An infinite triangular sheet of Be, with a cell of 3.2 bohr and model ions

The sheet has two axes of 3.2 bohr at 120°, and each cell holds Be at (0, 0, 0), given as two fractions of those axes and a height z in bohr. The atoms are clamped model ions, with Z = 2, r_c = 1 for Be. They repel as point charges, and attract an electron by −Z[erf(2r/r_c + 2) + erf(2r/r_c − 2)]/2r. Electrons, N = 2 per cell, move in all of three-dimensional space with kinetic energy p²/2 and repulsion 1/r (atomic units). Bound the ground-state energy per cell, e, in the limit of large periodic supercells. Then do the same for a second geometry (triangular sheet), with N = 2. That sheet has two axes of 5.8 bohr at 120°, and each cell holds Be at (0, 0, 0), given as two fractions of those axes and a height z in bohr.

Bounds are rounded outwards (lower ones down, upper ones up). Gaps, percentages and bounds on energy differences come from the printed numbers.

From below. Replace the repulsion by erf(r/s)/r with s = 1.7, which is smaller and has a positive Fourier transform. Its energy then lies above its tangent at any reference charge (Onsager). Neutralize each ion by Gaussian clouds ∝ exp(−r²/w²), with the charges 1.1 (w = 1.7) + 0.9 (w = 2.4). The electrons become independent, and a cloud of charge q adds q erf(r/√(w² + s²))/r to its ion's potential, which makes it short-ranged:

r | 0.5 | 1 | 2 | 3 | 5
Be | 0.54 | −0.18 | −0.28 | −0.073 | −0.0036

The constants per cell are −N/(s√π) = −0.6638 for the electrons' self-energy, −0.6811 for the clouds', and 0.7187 from the leftover repulsions Σqq′ erfc(d/√(w² + w′² + s²))/d between sites at distance d. They come from these pairs, at unrounded d:

pair | d | number per cell | energy
Be–Be | 3.200 | 3 | 0.6574
Be–Be | 5.543 | 3 | 0.0447
Be–Be | 6.400 | 3 | 0.0149
Be–Be | 8.466 | 6 | 0.0016
Be–Be | 9.600 | 3 | 0.0001
others | – | – | 2×10⁻⁵

Neumann walls can only lower the levels, so cut space at a centred slab of thickness 12. Outside it the potential exceeds −0.0020, so nothing there lies below the Fermi level, −0.0677. Each screened ion's potential is negative from the walls on, so adding its mirror images lowers the potential inside and makes it periodic. Those bands are certified with 229 cosine and plane waves, where a Schur complement for the others costs 0.00019, and on 676 k-points, where concavity in k costs 0.0025. With both allowances they sum to at least −0.5952, and the occupied ones, with all but the farthest waves' part of that complement, are:

band | parity | near k = 0 | sampled range | electrons | energy
1 | even in z | −0.611 | −0.611 to 0.140 | 1.58 | −0.5333
2 | odd in z | −0.216 | −0.216 to 0.599 | 0.42 | −0.0592
The energies total −0.5925. Concavity, the farthest waves and rounding take off another 0.0027.

From above. Take Bloch orbitals that vanish on the walls (210 waves, periodic parts frozen around each of 196 k-points). Confining the electric field to the slab can only raise its energy (Thomson), which bounds the electrostatics by an Ewald sum over mirror images, whose cores only repel. The freezing damps exchange at separation r by no more than a factor 1 − (r/21)², and what lies beyond is negative and dropped.

trial state | kinetic | ions and Hartree ≤ | exchange ≤ | e ≤ | time
unpolarized | 0.7466 | −0.9239 | −0.5068 | −0.684 | 16 s

The lower bound depends on the clouds as follows, each with its own s. The sums list the three constants in the order above, and gaps are relative to the trial state's exchange energy.

clouds | s | constants + bands | e ≥ | gap to −0.684, over 0.5068 | time
points (w = 0) | 2.4 | −0.4702 − 0.9403 + 0.2252 − 0.3019 | −1.488 | 159% | 0.8 s
2 (w = 2) | 1.7 | −0.6638 − 0.6839 + 0.6887 − 0.5625 | −1.222 | 106% | 0.8 s
1.1 (w = 1.7) + 0.9 (w = 2.4) | 1.7 | −0.6638 − 0.6811 + 0.7187 − 0.5952 | −1.222 | 106% | 0.8 s

At fixed clouds, s trades two losses, measured here in the best trial state: the dropped repulsion erfc(r/s)/r, mirror images included, and the energy of the density's fluctuations about its mean.

s | dropped repulsion | fluctuations | constants + bands | e ≥
0.77 | 0.0437 | 0.996 | −1.4654 − 0.7692 + 0.5128 − 0.1335 | −1.856
1.2 | 0.112 | 0.512 | −0.9403 − 0.7327 + 0.5890 − 0.2654 | −1.350
1.7 | 0.237 | 0.285 | −0.6638 − 0.6811 + 0.7187 − 0.5952 | −1.222
2.1 | 0.373 | 0.196 | −0.5373 − 0.6375 + 0.8524 − 0.9607 | −1.284
2.5 | 0.536 | 0.143 | −0.4514 − 0.5946 + 1.0101 − 1.3838 | −1.420

The walls can also be moved in. The spreads are the electrons' uncertified rms z.

slab | potential outside ≥ | e ≥ (Neumann) | spread | e ≤ (Dirichlet) | spread
7 | −0.099 | −1.266 | some at the floor | −0.623 | 1.25
10 | −0.011 | −1.225 | 1.45 | −0.678 | 1.44
12 | −0.0020 | −1.222 | 1.43 | −0.684 | 1.48

So −1.222 ≤ e ≤ −0.684, a gap of 0.269 per electron. Per cell it is 106% of the trial exchange energy and 79% of the upper bound's size. Narrowing the slab to 7 costs 0.044 below and 0.061 above, and there the proved floor outside, which is not sharp, limits the Fermi level. At s = 1.7 the two losses make up 44.1% and 53.0% of the gap, and the band sum's allowances 0.5%, which leaves 2.4% for the rest.

The second sheet. With s = 2.6 and the clouds 2 (w = 2.1), the pair terms include 0.0780 from 3 Be–Be at 5.800 and 0.0004 from 3 Be–Be at 10.05. In a slab of 12, the floor outside is −0.0050 and the bands fill to −0.0699:

band | parity | near k = 0 | sampled range | electrons | energy
1 | even in z | −0.281 | −0.281 to −0.070 | 2 | −0.3538
Concavity, the farthest waves and rounding take off another 0.0027.

trial state | kinetic | ions and Hartree ≤ | exchange ≤ | e ≤ | time
unpolarized | 0.3624 | −0.9567 | −0.3613 | −0.955 | 9 s

clouds | s | constants + bands | e ≥ | gap to −0.955, over 0.3613 | time
points (w = 0) | 3.1 | −0.3640 − 0.7280 + 0.0169 − 0.2573 | −1.333 | 105% | 0.8 s
2 (w = 2.1) | 2.6 | −0.4340 − 0.5717 + 0.0784 − 0.3565 | −1.284 | 91% | 0.8 s

s | dropped repulsion | fluctuations | constants + bands | e ≥
1.2 | 0.0320 | 0.607 | −0.9403 − 0.7045 + 0.0216 − 0.0531 | −1.677
1.8 | 0.0720 | 0.322 | −0.6269 − 0.6498 + 0.0377 − 0.1330 | −1.372
2.6 | 0.150 | 0.167 | −0.4340 − 0.5717 + 0.0784 − 0.3565 | −1.284
3.2 | 0.225 | 0.113 | −0.3526 − 0.5169 + 0.1262 − 0.5644 | −1.308
3.9 | 0.329 | 0.0761 | −0.2893 − 0.4604 + 0.2004 − 0.8320 | −1.382

slab | potential outside ≥ | e ≥ (Neumann) | spread | e ≤ (Dirichlet) | spread
7 | −0.106 | −1.342 | 1.60 | −0.899 | 1.20
10 | −0.019 | −1.288 | 1.52 | −0.950 | 1.43
12 | −0.0050 | −1.284 | 1.47 | −0.955 | 1.50

So −1.284 ≤ e ≤ −0.955, a gap of 0.165 per electron. Per atom, the second energy minus the first lies between −0.600 and 0.267, though the upper bounds alone differ by −0.271.